Do 6dπ and 6hπ cross in CaH²⁰⁺?

An electron in ℝ³ has H = −½Δ − 20/r_A − 1/r_B in atomic units, with A and B fixed R apart. In ξ = (r_A+r_B)/R and η = (r_B−r_A)/R, the level 6dπ has axial angular momentum m = 1, 3 nodes in ξ and one node in η, and 6hπ has m = 1, no node in ξ and 4 nodes in η (the names are those of the united atom). Are their energies E(R) ever equal?

Bounds are rounded outwards (lower ones down, upper ones up). The column "apart by at least" and the percentage come from the printed bounds.

6dπ starts from charge 21's 6d as −49/8 − (7/18)R². 5pπ and 6dπ never cross, so at large R they end at −8 (n = 5 on A) and −50/9 (n = 6 on A), 6dπ with parabolic numbers n₁ = 3, n₂ = 1. There it is about −50/9 − 1/R + 9/(10R²).
6hπ starts from charge 21's 6h as −49/8 − 0.05711R². 2pπ, 3dπ, 4fπ, 5gπ and 6hπ never cross, so at large R they end at −50 (n = 2 on A), −200/9 (n = 3 on A), −25/2 (n = 4 on A), −8 (n = 5 on A) and −50/9 (n = 6 on A), 6hπ with parabolic numbers n₁ = 0, n₂ = 4. There it is about −50/9 − 1/R − 9/(5R²).
These series put 6dπ lower at small R and 6hπ lower at large R.

With E = −2p²/R², 2r_Ar_B(H−E) is the sum of X = −∂(ξ²−1)∂ + 1/(ξ²−1) + p²(ξ²−1) − 21Rξ on ξ > 1 and Y = −∂(1−η²)∂ + 1/(1−η²) + p²(1−η²) − 19Rη on |η| < 1. 6dπ pairs X's fourth eigenvalue α with Y's second β, and 6hπ the lowest with the fifth. As α + β grows with p and vanishes at the level, a level is above a trial energy exactly when its α + β > 0 there. On Laguerre and Legendre series, X and Y are diagonal plus a sum of squares. Dropping the squares beyond a cut gives exact floors under α and β, and zeroing the coefficients beyond it gives ceilings.
At R = 0.2 and p = 0.3501, 6dπ has α ≤ −6.198 and β ≤ 6.193, so α + β ≤ −0.005; 6hπ has α ≥ −30.112 and β ≥ 30.118, so α + β ≥ 0.006. So 6dπ < −2(0.3501/0.2)² < 6hπ.
At R = 0.3 and p = 0.5251, 6dπ has α ≥ −6.331 and β ≥ 6.339, so α + β ≥ 0.008; 6hπ has α ≤ −30.28 and β ≤ 30.27, so α + β ≤ −0.01. So 6hπ < −2(0.5251/0.3)² < 6dπ.
Hence they cross between 0.2 and 0.3. At 0.3, cuts at N Laguerre and L Legendre terms give:
N | L | 6hπ | 6dπ | apart by at least | time
7 | 6 | [−6.19, −6.12] | [−8.82, −6.12] | overlap | 10 ms
8 | 6 | [−6.19, −6.12] | [−8.20, −6.12] | overlap | 10 ms
10 | 6 | [−6.19, −6.12] | [−7.24, −6.12] | overlap | 20 ms
12 | 6 | [−6.19, −6.12] | [−6.53, −6.12] | overlap | 20 ms
15 | 6 | [−6.190, −6.126] | [−6.125, −6.124] | 0.001 | 20 ms
15 | 8 | [−6.13019, −6.13016] | [−6.12424, −6.12423] | 0.00592 | 20 ms

Bisecting [0.2, 0.3], with cuts that enclose each level to 1/30 of their difference before rounding:
R | 6dπ | 6hπ | lower | N, L (each the larger of the two levels')
0.25 | [−6.12893, −6.12892] | [−6.12859, −6.12858] | 6dπ | 16, 8
0.28 | [−6.1265, −6.1264] | [−6.1296, −6.1294] | 6hπ | 15, 8
0.26 | [−6.12821, −6.12820] | [−6.12889, −6.12887] | 6hπ | 16, 8
0.255 | [−6.12859, −6.12857] | [−6.12873, −6.12872] | 6hπ | 16, 9
0.252 | [−6.12880, −6.12879] | [−6.12865, −6.12863] | 6dπ | 16, 9
0.254 | [−6.128651, −6.128650] | [−6.128700, −6.128699] | 6hπ | 16, 9
0.253 | [−6.128721, −6.128720] | [−6.128671, −6.128670] | 6dπ | 16, 9
0.2535 | [−6.12868561, −6.12868557] | [−6.12868485, −6.12868482] | 6dπ | 16, 10
A crossing lies in [0.2535, 0.254], a range of 0.20%. The product RE falls as R grows, by the virial theorem, so the energy there is between 0.254×(−6.1287)/0.2535 ≥ −6.141 and 0.2535×(−6.1286)/0.254 ≤ −6.116, using long cuts for 6dπ's floor at 0.254 and its ceiling at 0.2535.

There, uncertified, 6dπ has kinetic energy 6.111, ⟨ξ⟩ = 6.08 and ⟨η⟩ = −0.02 in its eigenfunctions of X and Y, and 6hπ has 6.136, 12.4 and −0.04, so the slopes differ by 0.025/0.254 ≈ 0.098. Both have m = 1, yet the non-crossing rule fails, because α is a further conserved quantity: about −6.27 for 6dπ and −30.2 for 6hπ.

Since RE falls, on a stretch [x, y] the difference 6dπ − 6hπ is at least (y × 6dπ's floor at y − x × 6hπ's ceiling at x)/y:
on [0.5937, 0.6], (0.5937×6.145 − 0.6×6.065)/0.6 ≥ 0.0154;
on [0.5876, 0.5937], (0.5876×6.145 − 0.5937×6.066)/0.5937 ≥ 0.0158;
on [0.5817, 0.5876], (0.5817×6.144 − 0.5876×6.068)/0.5876 ≥ 0.0143;
on [0.576, 0.5817], (0.576×6.144 − 0.5817×6.069)/0.5817 ≥ 0.0147;
on [0.5705, 0.576], (0.5705×6.143 − 0.576×6.07)/0.576 ≥ 0.0143;
on [0.5652, 0.5705], (0.5652×6.143 − 0.5705×6.072)/0.5705 ≥ 0.0139;
on [0.56, 0.5652], (0.56×6.143 − 0.5652×6.073)/0.5652 ≥ 0.0134;
on [0.3, 0.3002], (0.3×6.1301 − 0.3002×6.1243)/0.3002 ≥ 0.00171.
With 240 more such stretches, not shown, that excludes a crossing from 0.3 to 0.6.